¹⁹N in the p1/2–s1/2–d5/2 shell model with a surface delta force

¹⁹N is modelled as one proton and six neutrons outside an inert ¹²C core, in the finite basis of the orbits 0p1/2, 1s1/2 and 0d5/2 at ε = 0, 3.1 and 3.9 MeV. They interact only through the surface delta force −4πA δ(Ω₁₂), with all radial integrals set to 1 and A = 2 MeV for pairs of isospin 0 and 1.2 MeV for isospin 1. Bound the ground-state energy E, the lowest of 302 levels.

Bounds are rounded outwards (lower ones down, upper ones up). Gaps come from the printed numbers, and each set of other percentages is rounded to sum to 100%, counting any unlisted rest.

Diagonal elements of the interaction V, in MeV:
p1/2–p1/2, J = 0, 1: −1.20, −2.00
p1/2–s1/2, J = 0, 1: −4.00, −2.67 (T = 0) and 0, −0.80 (T = 1)
p1/2–d5/2, J = 2, 3: −4.00, −2.29 (T = 0) and 0, −1.03 (T = 1)
s1/2–s1/2, J = 0, 1: −1.20, −2.00
s1/2–d5/2, J = 2, 3: −1.60, −4.00 (T = 0) and −1.44, 0 (T = 1)
d5/2–d5/2, J = 0…5: −3.60, −3.26, −0.82, −1.83, −0.34, −2.86
Between J = 0 pairs in p1/2, s1/2, d5/2, V ≈ [−1.20, −1.20, −2.08; −1.20, −1.20, −2.08; −2.08, −2.08, −3.60].

Average over all determinants of protons (p1/2)¹, neutrons (p1/2)² (s1/2)² (d5/2)². Pair counts times means of the unrounded V, isospin 0 then 1, are 1.5·(−2.000) + 1.5·(−1.200) for p1/2–p1/2, 1·(−3.000) + 5·(−0.600) for p1/2–s1/2, 1·(−3.000) + 5·(−0.600) for p1/2–d5/2, 1·(−1.200) for s1/2–s1/2, 4·(−0.600) for s1/2–d5/2 and 1·(−0.720) for d5/2–d5/2. With Σε = 14, this centroid, which E can't exceed, is about −7.12.

H is the sum over 21 pairs of V + (ε₁ + ε₂)/6, whose lowest eigenvalues, with their (J, T), are at least −5.061 (0⁺, 1), −4.925 (1⁺, 0), −4.576 (3⁺, 0) and −3.484 (0⁻, 0). So E ≥ 21·(−5.061) ≥ −106.29. By Sasaki's bound one pair state holds at most (7 − 1)/2 = 3 pairs, so filling the multiplets gives E ≥ 9·(−5.061) + 9·(−4.925) + 3·(−4.576) ≥ −103.61.

Minimizing ⟨H⟩ over two-body density matrices that obey necessary conditions gives a lower bound. Coupled to good angular momentum, the matrix has 30 entries, with ⟨T²⟩ ≥ 35/4. D, Q and G require ⟨O†O⟩ ≥ 0 for O = aa, a†a† and a†a, and T1 and T2 require ⟨O†O + OO†⟩ ≥ 0 for a†a†a† and a†a†a, in blocks labelled by the rank, parity and isospin of O. Where a row's optimum clearly violates a block not yet imposed, one is named. The last row gives up isospin averaging, to fix exactly Z = 1 valence proton.
conditions | blocks, largest size | E ≥ | gap | violated eigenvalue | time
D | 16, 3 | −106.28 | 1518% | G(1⁺, 0): −2.4 | 10 ms
DQ | 32, 3 | −106.28 | 1518% | G(1⁺, 0): −2.4 | 20 ms
DG | 36, 3 | −24.01 | 176% | T2(1/2⁻, 1/2): −0.25 | 20 ms
DQG | 52, 3 | −24.01 | 176% | T2(1/2⁻, 1/2): −0.25 | 20 ms
+T1 | 75, 8 | −23.95 | 175% | T2(1/2⁻, 1/2): −0.24 | 50 ms
+T2 | 102, 24 | −18.46 | 85% | – | 0.1 s
+sharp Z | 110, 48 | −13.71 | 7.5% | – | 0.8 s
From above, Hartree–Fock (60 ms) gives −9.27 and diagonalization in the better parity sector (156 states, 10 ms) gives −13.25. So −13.71 ≤ E ≤ −13.25 MeV, with the lower bound from the +sharp Z row, whose own certificate isn't printed. Gaps to that upper bound are shares of 6.13 MeV, the trial state's gain below the centroid.

In the trial state, the DQG certificate's squares make up its gap of 10.76 MeV (D 52%, G 48%). Of its 20 G blocks, these matter most. Listed, from unrounded values, are the lowest eigenvalue at the DQ optimum, the MeV lost if the block is dropped, its squares' value in the trial state, and the main transitions in its leading square.
block | eigenvalue | loss | value | transitions
(1⁺, 0) | −2.44 | 7.5 | 1.12 | 95% d5/2→d5/2
(3⁺, 0) | −1.61 | 3.4 | 0.09 | 47% d5/2→s1/2, 29% d5/2→d5/2, 24% s1/2→d5/2
(2⁻, 0) | −1.93 | 0.78 | 0.65 | 78% d5/2→p1/2, 22% p1/2→d5/2
(1⁻, 0) | −2.02 | 0.41 | 0.30 | 65% s1/2→p1/2, 35% p1/2→s1/2
(3⁻, 0) | −1.93 | 0.39 | 0.40 | 77% d5/2→p1/2, 23% p1/2→d5/2
(0⁻, 0) | −2.02 | 0.34 | 0.12 | 79% s1/2→p1/2, 21% p1/2→s1/2
(0⁺, 1) | 0.93 | 0.16 | 2.11 | 47% d5/2→d5/2, 28% p1/2→p1/2, 25% s1/2→s1/2
(3⁺, 1) | −0.32 | 0.0075 | 0.39 | 61% d5/2→d5/2, 27% d5/2→s1/2, 12% s1/2→d5/2

The orbits' occupations (uncertified), and the number of pairs in the fullest J = 0 isotriplet, with I the total spin:
optimum | p1/2 | s1/2 | d5/2 | pairs | ⟨I²⟩
DQ | 1.95 | 1.35 | 3.70 | 21.00 | −174.4
DQG | 1.79 | 1.69 | 3.53 | 1.96 | 0.0
+T1 | 1.72 | 1.51 | 3.77 | 1.98 | 0.0
+T2 | 2.17 | 1.65 | 3.18 | 1.88 | 0.3
Hartree–Fock | 2.00 | 1.25 | 3.75 | 1.00 | 15.0
diagonalization | 2.68 | 1.36 | 2.96 | 1.80 | 0.8
The +T2 optimum is still no state, as an odd number of nucleons has ⟨I²⟩ ≥ 3/4.

The lowest level of each of these spins, with the same H, has these two lower bounds and upper bound:
I | DQG | +T2, proton number fixed exactly | E ≤
1/2 | −23.94 | −13.71 | −13.25
3/2 | −23.65 | −13.53 | −10.36
5/2 | −23.14 | −12.96 | −11.99
7/2 | −22.36 | −11.98 | −9.02
9/2 | −20.98 | −10.52 | −9.04
11/2 | −18.80 | −8.51 | −5.90
13/2 | −15.90 | −5.81 | −5.70
These figures can't order I = 3/2 against I = 1/2. Above the I = 1/2 level, I = 5/2 lies at 0.29 to 1.72, I = 9/2 lies at 2.73 to 4.67 and I = 7/2 lies at 1.27 to 4.69 MeV, and I = 11/2 and 13/2 lie above it too.